Conditions for an energy difference from 2-RDM bounds: 6 electrons in 6 orbitals of Fe(CH₃)₃⁻

Fe(CH₃)₃⁻, trigonal planar at the metal. Its heavy atoms lie in the xz plane. Bond lengths in Å: Fe–C2, Fe–C6 2.05. We keep 6 electrons in 6 localized ROHF/def2-SVP orbitals of the triplet, and freeze the other 48. Filled in the mean field: 1 = σ(Fe–C2), 2 = σ(Fe–C6). Half filled: 3 = d(Fe), 4 = d′(Fe). Empty: 5 = dxz(Fe), 6 = s(Fe).

H = Σ h_pq E_pq + ½ Σ (pq|rs)(E_pq E_rs − δ_qr E_ps), where E_pq = a_p†a_q + b_p†b_q, and a and b annihilate up and down electrons. Our bounds are for this finite model, defined by these rounded integrals, with h_pq = h_qp, (pq|rs) = (qp|rs) = (rs|pq) and all others zero. Repulsion integrals under 8 were replaced by their mean field. All energies are in millihartree.
h11 = −1894, h22 = −1894, h33 = −2496, h44 = −2399, h55 = −2435, h66 = −1199, h12 = −30, h13 = −97, h14 = −61, h15 = −196, h16 = −33, h23 = −97, h24 = −61, h25 = 196, h26 = −33, h36 = 15, h46 = −156
(11|11) = 562, (11|22) = 206, (11|33) = 351, (11|44) = 337, (11|55) = 354, (11|66) = 285, (22|22) = 562, (22|33) = 351, (22|44) = 337, (22|55) = 354, (22|66) = 285, (33|33) = 879, (33|44) = 790, (33|55) = 819, (33|66) = 342, (44|44) = 861, (44|55) = 771, (44|66) = 347, (55|55) = 835, (55|66) = 341, (66|66) = 272
(13|13) = 9, (15|15) = 25, (16|16) = 35, (23|23) = 9, (25|25) = 25, (26|26) = 35, (34|34) = 36, (35|35) = 18, (45|45) = 35, (46|46) = 25, (56|56) = 10
(11|13) = −8, (11|14) = 11, (11|15) = −27, (11|16) = −71, (11|23) = 8, (11|25) = −25, (11|26) = 20, (11|46) = 17, (11|56) = 26, (22|13) = 8, (22|15) = 25, (22|16) = 20, (22|23) = −8, (22|24) = 11, (22|25) = 27, (22|26) = −71, (22|46) = 17, (22|56) = −26, (33|13) = 47, (33|14) = 25, (33|15) = 90, (33|16) = 30, (33|23) = 47, (33|24) = 25, (33|25) = −90, (33|26) = 30, (33|46) = 93, (44|13) = 41, (44|14) = 23, (44|15) = 83, (44|16) = 33, (44|23) = 41, (44|24) = 23, (44|25) = −83, (44|26) = 33, (44|46) = 100, (55|13) = 43, (55|14) = 24, (55|15) = 90, (55|16) = 26, (55|23) = 43, (55|24) = 24, (55|25) = −90, (55|26) = 26, (55|46) = 89, (66|15) = 11, (66|25) = −11, (66|46) = 16
(13|15) = 9, (13|16) = 8, (15|16) = 21, (15|25) = −12, (15|46) = 13, (16|56) = −9, (23|25) = −9, (23|26) = 8, (25|26) = −21, (25|46) = −13, (26|56) = 9, (45|56) = 8

Let Δ be the energy of the lowest quartet with 5 electrons less that of the lowest triplet with 6, which is an ionization energy within these orbitals. The difference of two lower bounds only estimates Δ. A rigorous window takes each lower bound against the other state's upper bound, so its width is the sum of the two gaps. Which conditions narrow it? The variational 2-RDM (two-electron reduced density matrix) lower bound, or bootstrap, is a semidefinite program. Its unknowns are the one- and two-body moments (expectation values), and it minimizes ⟨H⟩ under conditions that the true state meets. The moments that it finds, the minimizer, need not be those of any state. They can be taken real, and averaged over spin rotations. For an open shell, averaging over rotations makes the program smaller but the bound weaker. We start with the sum rules ⟨N⟩ = 6, ⟨E_pq N⟩ = 6⟨E_pq⟩ and ⟨S²⟩ = 2 for the triplet, or ⟨N⟩ = 5, ⟨E_pq N⟩ = 5⟨E_pq⟩ and ⟨S²⟩ = 15/4 for the quartet, and with ⟨O†O⟩ ≥ 0 for every O that removes two electrons (the P condition), adds two (Q) or moves one (G). At each step we try further conditions, going on to larger ones, up to a limit, if none gains much. We shortlist them by their results, and from that list keep for both states the cheapest that narrows the window at least nine tenths as much as the best. Where a cost differs between the states we give the larger.

For orbital 1, say, α1 = a1†a1, β1 = b1†b1, α1′ = 1 − α1, n1 = E11, q1 = n1 − 1, S1 is its spin, and s1 and d1 project on single and double occupation. Numbers are computed in floating point unless they are called proved. Proved bounds are rounded outwards. Unproved energies and gains can be off by 1 in their last digit, as we round them so that they add up. Working uses the printed numbers, an expectation value given without working uses the unrounded moments, and a 0 may be a small number rounded.

The upper bounds come from trial states. Their main configurations are given as the number of electrons in each orbital, with their weights rounded down.
With 6 electrons, the lowest triplet eigenvector is at −7041.775, with 221100 99.0%, 211011 0.14%, 121011 0.14%, 201111 0.08%, 021111 0.08%, 201102 0.07%.
With 5 electrons, the lowest quartet eigenvector is at −6848.731, with 211100 48.5%, 121100 48.5%, 111110 0.92%, 111101 0.36%, 201101 0.36%, 021101 0.36%.
They put Δ at 193.044.

Step 1. P, Q and G leave gaps of 3.469 and 16.737. So the difference of the two lower bounds has an error of −13.268, and the window on Δ has width 20.206.

We look at the triplet. We show a few of the moments, rounded, in units of 10⁻⁴. We mostly pick ones that differ a lot from the trial state's, or that a test below depends on.
moment | meaning | trial state | minimizer
n5 | electrons in dxz(Fe) | 83 | 277
q3 | excess electrons in d(Fe) | 2 | −98
s3 | d(Fe) singly occupied | 9997 | 9897
n5n6 | electrons in dxz(Fe) times electrons in s(Fe) | 47 | 151
E65² | a pair from dxz(Fe) to s(Fe) | 23 | 37
E51E64 | electrons from σ(Fe–C2) to dxz(Fe) and from d′(Fe) to s(Fe) | −534 | −892
E52E64 | electrons from σ(Fe–C6) to dxz(Fe) and from d′(Fe) to s(Fe) | 534 | 892
Against the trial state, the minimizer changes the terms of H that move no electrons by +6.45. Among the others, it saves most on moving two electrons from σ(Fe–C2) and d′(Fe) to dxz(Fe) and s(Fe) (−0.93), then two electrons from σ(Fe–C6) and d′(Fe) to dxz(Fe) and s(Fe) (−0.93), then a pair from σ(Fe–C2) to s(Fe) (−0.92).

To find the numbered tests, we scan thousands of simple inequalities at the minimizer, and pick a few that it breaks, favouring short ones with a large estimated gain. For contrast, we sometimes add one that it meets.

(1) An orbital that is empty or doubly occupied acts as a spin ½ (Anderson's pseudospin), which adding a pair flips. W = ¼[(n5 − 1)(n6 − 1) + (E56² + E65²)] is a product of the pseudospins of dxz(Fe) and s(Fe). It is ¼ or −¾ if neither is singly occupied, and otherwise 0. So W ≤ ¼(1 − s5).
⟨¼(1 − s5) − W⟩ = ⟨¼ n6 + ½ d5 − ¼ n5n6 − ½ E65²⟩ = ¼(128) + ½(29) − ¼(151) − ½(37) = −9.75, which is impossible. The trial state gives 4.6.

We look at the quartet.
moment | meaning | trial state | minimizer
n5 | electrons in dxz(Fe) | 149 | 3228
s4 | d′(Fe) singly occupied | 9983 | 8563
n5n6 | electrons in dxz(Fe) times electrons in s(Fe) | 26 | 506
q3n5 | excess electrons in d(Fe) times electrons in dxz(Fe) | −3 | −1257
E51 | an electron from σ(Fe–C2) to dxz(Fe) | 240 | 1345
Against the trial state, the minimizer changes the terms of H that move no electrons by +63.65. Among the others, it saves most on moving an electron from σ(Fe–C2) to dxz(Fe) (−27.74), then an electron from σ(Fe–C6) to dxz(Fe) (−27.74).

(2) W = S2·S6 − 3 S3·S6 vanishes unless s(Fe) has an unpaired electron. If only orbital 2 has one too, W ≥ −¾, and if only 3 has, W ≥ −¾. If both have, W is −½ in the quartet and ½ ± ½√13 in the doublets. So, rounding down, W ≥ −(11/8) s6.
⟨(11/8) s6 + S2·S6 − 3 S3·S6⟩ = (11/8)(237) + (−59) − 3(68) ≈ 63, so it holds. The trial state gives 121.

(3) X = q3 + n5 − n6 takes integer values, so X² ≥ X.
⟨X⟩ = ⟨q3 + n5 − n6⟩ = −1084 + 3228 − 343 = 1801
⟨X²⟩ = ⟨1 + n5 + n6 − s3 + 2 d5 + 2 d6 + 2 q3n5 − 2 q3n6 − 2 n5n6⟩ = 10000 + 3228 + 343 − 8862 + 2(35) + 2(53) + 2(−1257) − 2(−33) − 2(506) = 1425
⟨½X(X − 1)⟩ = ½(1425) − ½(1801) = −188, which is impossible. The trial state gives 152.

Erdahl's T2 condition is ⟨O†O + OO†⟩ ≥ 0 for any sum O of products of a creator followed by two annihilators. The three-body terms cancel.
(4) This tests a diagonal element of T2 on dxz(Fe) and s(Fe), with u = b6†a5b5, writing (u,v) for ⟨u†v + vu†⟩.
(u,u) = ⟨α5β5β6′ + α5′β5′β6⟩ = ⟨½ n6 + d5 − ½ n5n6⟩ = ½(343) + 35 − ½(506) = −46.5, which is impossible. The trial state gives 72. Mixing in 46.5/118.5 ≈ 39% of the trial state would repair it, so alone it can close at most that much of the gap.

T1 is like T2, but for products of three annihilators. Braces limit O to some orbitals. Three sets in braces give the orbitals for each of O's three factors. We can ask that a few orbitals have a positive reduced density matrix, with only the electron numbers and spins that the other orbitals can complete. Its higher moments are new unknowns, shared with any other condition on those orbitals.
A condition's cost is its number of Lagrange multipliers: one for an equation or inequality, and r(r + 1)/2 for each spin block with r rows, which makes 2034 for P, Q and G. Its gain is the rise in the bound when we add it and solve again.
To search for good orbitals for a type of condition, we estimate the gains of many choices for one state, solve with up to three of the most promising, and list the best for that state. Other candidates may just take the orbitals of a numbered test. In all we solve with 22 conditions, and list 12. From a long list like this one we also drop some at random, but never the best of all for that state.
condition | cost | triplet's gain | quartet's gain | error | width
(4) alone | 1 | 0.000 | 0.061 | −13.207 | 20.145
(1) for every choice of orbitals | 30 | 0.034 | 0.205 | −13.097 | 19.967
T2 on {5,6} | 39 | 0.001 | 0.077 | −13.192 | 20.128
(3) for every choice of orbitals | 60 | 0.000 | 0.134 | −13.134 | 20.072
density matrix of {2,5,6} | 103 | 0.294 | 0.915 | −12.647 | 18.997
density matrix of {3,5,6} | 103 | 0.190 | 0.591 | −12.867 | 19.425
(2) for every choice of orbitals | 120 | 0.018 | 0.000 | −13.286 | 20.188
density matrices of {1,5,6}, {2,5,6} and {3,5,6} | 309 | 0.686 | 1.385 | −12.569 | 18.135
density matrices of {1,5,6}, {2,5,6}, {3,5,6} and {4,5,6} | 412 | 0.942 | 1.711 | −12.499 | 17.553
T2 on {1,2,5}†{3,4}{1,2,3,4} | 786 | 0.023 | 1.045 | −12.246 | 19.138
T1 on {1,2,5}{1,2,3,4}{2,3,4,5} | 796 | 0.287 | 3.770 | −9.785 | 16.149
T1 on {1,2,3,5,6} | 875 | 1.054 | 6.201 | −8.121 | 12.951
We keep T1 on {1,2,3,5,6}, and the gaps become 2.415 and 10.536.

Step 2. The quartet has the larger gap.
moment | meaning | trial state | minimizer
d5 | dxz(Fe) doubly occupied | 4 | 29
n5 | electrons in dxz(Fe) | 149 | 3455
s3 | d(Fe) singly occupied | 9978 | 8250
q3n5 | excess electrons in d(Fe) times electrons in dxz(Fe) | −3 | −1939
E51 | an electron from σ(Fe–C2) to dxz(Fe) | 240 | 1155

The negative eigenvalues of the whole T1 matrix, over spin orbitals, add up to −2793 in those units, with most weight on products of the orbitals 144 (14%), 244 (14%), 145 (9%) and 245 (9%). Those of T2 add up to −4895, led by 1†14 (5%), 2†24 (5%), 6†55 (3%) and 4†35 (3%).

(5) X = q3 + n5, the electrons in d(Fe) and dxz(Fe) less 1, takes integer values, so X² ≥ X.
⟨X⟩ = ⟨q3 + n5⟩ = −1700 + 3455 = 1755
⟨X²⟩ = ⟨1 + n5 − s3 + 2 d5 + 2 q3n5⟩ = 10000 + 3455 − 8250 + 2(29) + 2(−1939) = 1385
⟨½X(X − 1)⟩ = ½(1385) − ½(1755) = −185, which is impossible. The trial state gives 5.9.

Doublet or quartet limits O to that spin.
We solve with 8 conditions, and list 6.
condition | cost | triplet's gain | quartet's gain | error | width
(5) alone | 1 | 0.172 | 0.140 | −8.153 | 12.639
density matrix of {3,5} | 15 | 0.172 | 0.140 | −8.153 | 12.639
quartet T1 | 210 | 0.296 | 0.000 | −8.417 | 12.655
density matrices of {1,5,6}, {2,5,6}, {3,5,6} and {4,5,6} | 412 | 0.474 | 0.982 | −7.613 | 11.495
quartet T2 on {1,2,3,4,5,6}†{1,5,6}{2,5,6} | 666 | 0.220 | 0.139 | −8.202 | 12.592
density matrix of {1,2,5,6} | 813 | 0.891 | 6.806 | −2.206 | 5.254
We keep the density matrix of {1,2,5,6}, and the gaps become 1.524 and 3.730.

Step 3. The quartet has the larger gap.
moment | meaning | trial state | minimizer
n5 | electrons in dxz(Fe) | 149 | 701
q3 | excess electrons in d(Fe) | 12 | −231
s3 | d(Fe) singly occupied | 9978 | 9707
E51 | an electron from σ(Fe–C2) to dxz(Fe) | 240 | 421
E52 | an electron from σ(Fe–C6) to dxz(Fe) | −240 | −421

T2′ extends T2 by letting each of its two squares add its own single annihilators, on any of the same orbitals, to O.
We solve with 7 conditions, and list 4.
condition | cost | triplet's gain | quartet's gain | error | width
density matrix of {1,2,4} | 103 | 0.048 | 0.579 | −1.675 | 4.627
quartet T1 | 210 | 0.122 | 0.000 | −2.328 | 5.132
T2′ on {1,2,3}†{4}{1,2,4} | 297 | 0.002 | 0.059 | −2.149 | 5.193
density matrices of {1,2,3}, {1,2,4}, {1,3,4} and {1,3,5} | 412 | 0.156 | 1.294 | −1.068 | 3.804
We keep the density matrices of {1,2,3}, {1,2,4}, {1,3,4} and {1,3,5}, and the gaps become 1.368 and 2.436.

Step 4. The quartet has the larger gap.
moment | meaning | trial state | minimizer
n5 | electrons in dxz(Fe) | 149 | 420
q4 | excess electrons in d′(Fe) | −17 | −159
s4 | d′(Fe) singly occupied | 9983 | 9834
E52 | an electron from σ(Fe–C6) to dxz(Fe) | −240 | −330
E64 | an electron from d′(Fe) to s(Fe) | 140 | 237

We solve with 19 conditions, and list 10.
condition | cost | triplet's gain | quartet's gain | error | width
T2 on {4,6}†{3,4}{2,3,4} | 157 | 0.000 | 0.002 | −1.066 | 3.802
density matrices of {1,3,6} and {3,4,6} | 206 | 0.032 | 0.077 | −1.023 | 3.695
T2′ on {4,6}†{2,3}{3,4} | 274 | 0.000 | 0.001 | −1.067 | 3.803
density matrices of {1,4,6}, {2,4,6}, {3,4,6} and {4,5,6} | 412 | 0.232 | 0.067 | −1.233 | 3.505
density matrix of {1,2,3,6} | 813 | 0.327 | 0.563 | −0.832 | 2.914
T1 on {1,2,4,5,6} | 875 | 0.444 | 0.495 | −1.017 | 2.865
density matrices of {1,2,3,6} and {1,2,4,5} | 1626 | 0.621 | 0.787 | −0.902 | 2.396
T2 on {1,2,4,6}†{1,3,4}{1,3,4,5} | 2130 | 0.046 | 0.024 | −1.090 | 3.734
all of T1 | 2695 | 0.638 | 0.877 | −0.829 | 2.289
T2 on {1,2,4,6}†{1,2,4,5}{1,2,4,5,6} | 5476 | 0.255 | 0.055 | −1.268 | 3.494
We keep the density matrices of {1,2,3,6} and {1,2,4,5}, and the gaps become 0.747 and 1.649.

For comparison, P, Q and G would leave 1.237 and 6.849 with all of T1 at a cost of 2695, or 0.152 and 7.055 with all of T2′ at a cost of 30201.

For the member of the multiplet with Sz = S, which S₊ annihilates, instead of the average over rotations, P, Q and G alone would cost 5772 and leave an energy gap of 1.296 for the triplet and 0.301 for the quartet.

For the conditions that we kept, the Lagrange multipliers write H as a constant plus terms with nonnegative expectation values (a sum-of-squares certificate, too long to print). Rounding them and the trial states, checking in exact arithmetic and rounding the result outwards proves −7042.522 ≤ E(triplet) ≤ −7041.774 and −6850.380 ≤ E(quartet) ≤ −6848.731.
So 191.394 ≤ Δ ≤ 193.791.